The best shape of cluster for the Hubbard model with correlated hopping on the kagome lattice at n = 1

Spin-½ electrons move on an infinite two-dimensional lattice with sites A, B and C in each cell. Each cell's bonds, with the far end's cell offset in brackets, are A–B, A–C, B–C, B–A(1,0), C–A(0,1), B–C(1,−1). Each site has four bonds.

  H = Σ_bonds [−t T_ij + κ(X_ij + X_ji)] + Σ_sites U d_i,

with T_ij = Σ_σ (c†_iσ c_jσ + h.c.), n_i = n_i↑ + n_i↓, d_i = n_i↑ n_i↓ and X_ij = Σ_σ (c†_iσ c_jσ + h.c.) n_i,−σ. Here t = 1, κ = 0.4 and U = 2. There is n = 1 electron per site, and e is the ground-state energy per site.

Which of these clusters of seven sites gives the highest lower bound on e? Sites are named by position, so B10 is site B of cell (1,0).
  (a) A01 C01 A02 B02 C10 A11 C11
  (b) A01 B01 B10 C10 A11 B11 A20
  (c) A00 B00 C00 A01 B01 B10 C10
  (d) A01 B01 C01 A02 B02 C10 C11
  (e) A00 B00 C00 A01 B01 C01 A10
  (f) A01 B01 C01 A10 C10 A11 C11
  (g) A01 B01 C01 A02 C10 A11 C11
  (h) A00 B00 C00 A01 B01 A10 C10
  (i) A01 B01 C01 A10 B10 C10 A11

Bounds are rounded outwards (lower ones down, upper ones up). Gaps come from the printed numbers.

Averaging a ground state over the lattice's symmetries keeps its energy and gives equivalent terms equal means. All sites are equivalent. So if a cluster operator h has the same total coefficient, for each type of term, as one cell of H − μ Σ n_i, then 3e − 3μ = ⟨h⟩, which is at least the lowest level λ of h over all sectors of particle number and Sᶻ. Each bound has its own best μ, and a cluster's means refer to a mixture of the lowest states of h with the right density. A cell has six bonds, so with the sites numbered as listed, equal weights are:
cluster | bonds | shape | weight of a bond | of a site
(a) | 12 23 34 47 56 67 | path | 1 | 3/7
(b) | 12 24 25 34 37 45 56 | triangle, four dangling sites | 6/7 | 3/7
(c) | 12 13 23 34 45 57 67 | triangle, four dangling sites | 6/7 | 3/7
(d) | 12 13 23 26 34 45 57 | triangle, four dangling sites | 6/7 | 3/7
(e) | 12 13 23 27 34 45 46 56 | two triangles, one dangling site | 3/4 | 3/7
(f) | 12 13 23 25 26 45 56 67 | two triangles, two dangling sites | 3/4 | 3/7
(g) | 12 13 23 25 26 34 56 67 | two triangles, two dangling sites | 3/4 | 3/7
(h) | 12 13 23 26 34 45 57 67 | triangle, 6-ring | 3/4 | 3/7
(i) | 12 13 23 26 27 45 46 56 67 | three triangles | 2/3 | 3/7

Upper bounds come from trial states. Uncorrelated sites, filled at random so as to minimize just the on-site terms, have energy 0. A Hartree–Fock state with no appreciable local spins and about equal densities on all sites gives e ≤ −0.5372. Separate strips holding 8/9 of the bonds, in matrix-product states of bond dimension 120, give e ≤ −0.5384. A gap is the distance from a lower bound to −0.5384, relative to the energy 0.5384 gained over the uncorrelated sites.

Each bound is at its best μ. N lists the particle numbers in one optimal mixture, with uncertified probabilities.
cluster | equal weights | optimized weights | gap | N | seconds
(a) | −1.2008 | −1.1334 | 111% | 6 (0.056), 7 (0.888), 8 (0.056) | 1
(b) | −1.0574 | −0.7979 | 48% | 6 (0.293), 7 (0.414), 8 (0.293) | 3
(c) | −1.0541 | −0.8131 | 51% | 6 (0.335), 7 (0.330), 8 (0.335) | 8
(d) | −1.0608 | −0.8050 | 50% | 6 (0.234), 7 (0.532), 8 (0.234) | 10
(e) | −0.9159 | −0.7650 | 42% | 6 (0.196), 7 (0.608), 8 (0.196) | 6
(f) | −0.9553 | −0.7613 | 41% | 6 (0.05), 7 (0.90), 8 (0.05) | 3
(g) | −0.9563 | −0.7654 | 42% | 6 (0.02), 7 (0.96), 8 (0.02) | 3
(h) | −0.9655 | −0.8035 | 49% | 6 (0.362), 7 (0.275), 8 (0.363) | 3
(i) | −0.8485 | −0.7428 | 38% | 6 (0.395), 7 (0.223), 8 (0.370), 9 (0.012) | 2

Cluster (i) is best either way. Reweighting helps (b) most, by 0.2595.

The weights of (a), at μ = 2.2, round to
  h = −0.86(T_12 + T_56)/2 − 2.15(T_23 + T_67)/2 − 2.99(T_34 + T_47)/2 + 0.18(X_12 + X_56)/2 + 0.55(X_21 + X_65)/2 + 0.77(X_23 + X_67)/2 + 0.98(X_32 + X_76)/2 + 1.14(X_34 + X_74)/2 + 1.18(X_43 + X_47)/2 + 1.6(d_2 + d_6)/2 + 2.73(d_3 + d_7)/2 + 1.67 d_4 − 0.11(n_1 + n_5)/2 − 1.8(n_2 + n_6)/2 − 2.96(n_3 + n_7)/2 − 1.73 n_4.
With 0, 1, 2, … electrons the lowest levels are about 0.00, −3.92, −6.64, −8.27, −9.34, −9.79, −10.002, −10.000, −9.999, −9.81, −9.70, −9.12, −8.83, −7.63, −7.20. The proved minimum gives e ≥ [−10.0022 + 2.2 × 3]/3 ≥ −1.1341. A separate certificate, not shown, has less rounded coefficients, and its own minimum over all particle numbers gives −1.1334.

The weights of (f), at μ = 2.65, round to
  h = −1.8(T_12 + T_23)/2 − 0.34 T_13 − 2.71(T_25 + T_26)/2 − 0.29(T_45 + T_67)/2 − 0.86 T_56 + 0.22(X_12 + X_32)/2 + 0.25(X_13 + X_31)/2 + 1.31(X_21 + X_23)/2 + 1.55(X_25 + X_26)/2 + 0.01(X_45 + X_76)/2 + 0.63(X_52 + X_62)/2 + 0.23(X_54 + X_67)/2 + 0.6(X_56 + X_65)/2 + 1.09(d_1 + d_3)/2 + 2.37 d_2 + 0.09(d_4 + d_7)/2 + 2.45(d_5 + d_6)/2 − 1.24(n_1 + n_3)/2 − 3.66 n_2 − 0.04(n_4 + n_7)/2 − 3.01(n_5 + n_6)/2.
The levels are about 0.00, −5.29, −8.24, −9.31, −10.10, −10.19, −10.238, −10.237, −10.229, −10.222, −10.199, −10.13, −10.11, −9.94, −9.90. The proved minimum gives e ≥ [−10.2380 + 2.65 × 3]/3 ≥ −0.7627. A separate certificate with less rounded coefficients gives −0.7613.

For (i), at μ = 2.57, h is the sum over rows of the coefficient times the average of the operators.
operators | equal share | mean at equal shares (uncertified) | optimized coefficient, rounded
T_ij, total −6:
  T_12, T_23, T_46, T_56 | 4/9 | 0.80 | −3.48
  T_13, T_45 | 2/9 | 1.09 | −0.88
  T_26 | 1/9 | 0.77 | −0.87
  T_27, T_67 | 2/9 | 1.15 | −0.77
d_i, total 6:
  d_1, d_3, d_4, d_5 | 4/7 | 0.27 | 2.5
  d_2, d_6 | 2/7 | 0.10 | 3.19
  d_7 | 1/7 | 0.25 | 0.31
X_ij, total 4.8:
  X_12, X_32, X_46, X_56 | 2/9 | 0.35 | 0.63
  X_13, X_31, X_45, X_54 | 2/9 | 0.41 | 0.56
  X_21, X_23, X_64, X_65 | 2/9 | 0.27 | 2.01
  X_26, X_62 | 1/9 | 0.25 | 0.65
  X_27, X_67 | 1/9 | 0.41 | 0.73
  X_72, X_76 | 1/9 | 0.61 | 0.22
n_i, total −7.71:
  n_1, n_3, n_4, n_5 | 4/7 | 1.09 | −3.14
  n_2, n_6 | 2/7 | 0.78 | −4.3
  n_7 | 1/7 | 1.09 | −0.27
The levels are about 0.00, −3.71, −6.48, −8.06, −9.46, −9.80, −9.938, −9.939, −9.938, −9.937, −9.937, −9.89, −9.86, −9.49, −9.42. The proved minimum gives e ≥ [−9.9392 + 2.57 × 3]/3 ≥ −0.7431. A separate certificate with less rounded coefficients gives −0.7428. Equal weights let ⟨T_27⟩ exceed ⟨T_26⟩ by 0.38, and the optimum brings both to about 0.92.

The gap 0.2044 of (i) splits among the terms of H by the difference of their uncertified means:
term | coefficient per site | mean in the bound | in the best trial state | part of the gap
T_ij | −2 | 0.92102 | 0.71998 | 0.4021
d_i | 2 | 0.18470 | 0.17153 | −0.0263
X_ij | 1.6 | 0.45620 | 0.34905 | −0.1714

Two shapes can share H, each adding its own λ. Pairing (i) with (a), (b), (c), (d), (e), (f), (g) or (h) gains nothing at this precision.

Result: −0.7428 ≤ e ≤ −0.5384, a gap of 38%. The lower bound comes from the separate certificate for cluster (i).

With U and κ tripled, the optimized bounds become (a) −0.4175, (b) −0.3347, (c) −0.3877, (d) −0.3612, (e) −0.3495, (f) −0.3014, (g) −0.3062, (h) −0.3478 and (i) −0.2907, so the lead is unchanged.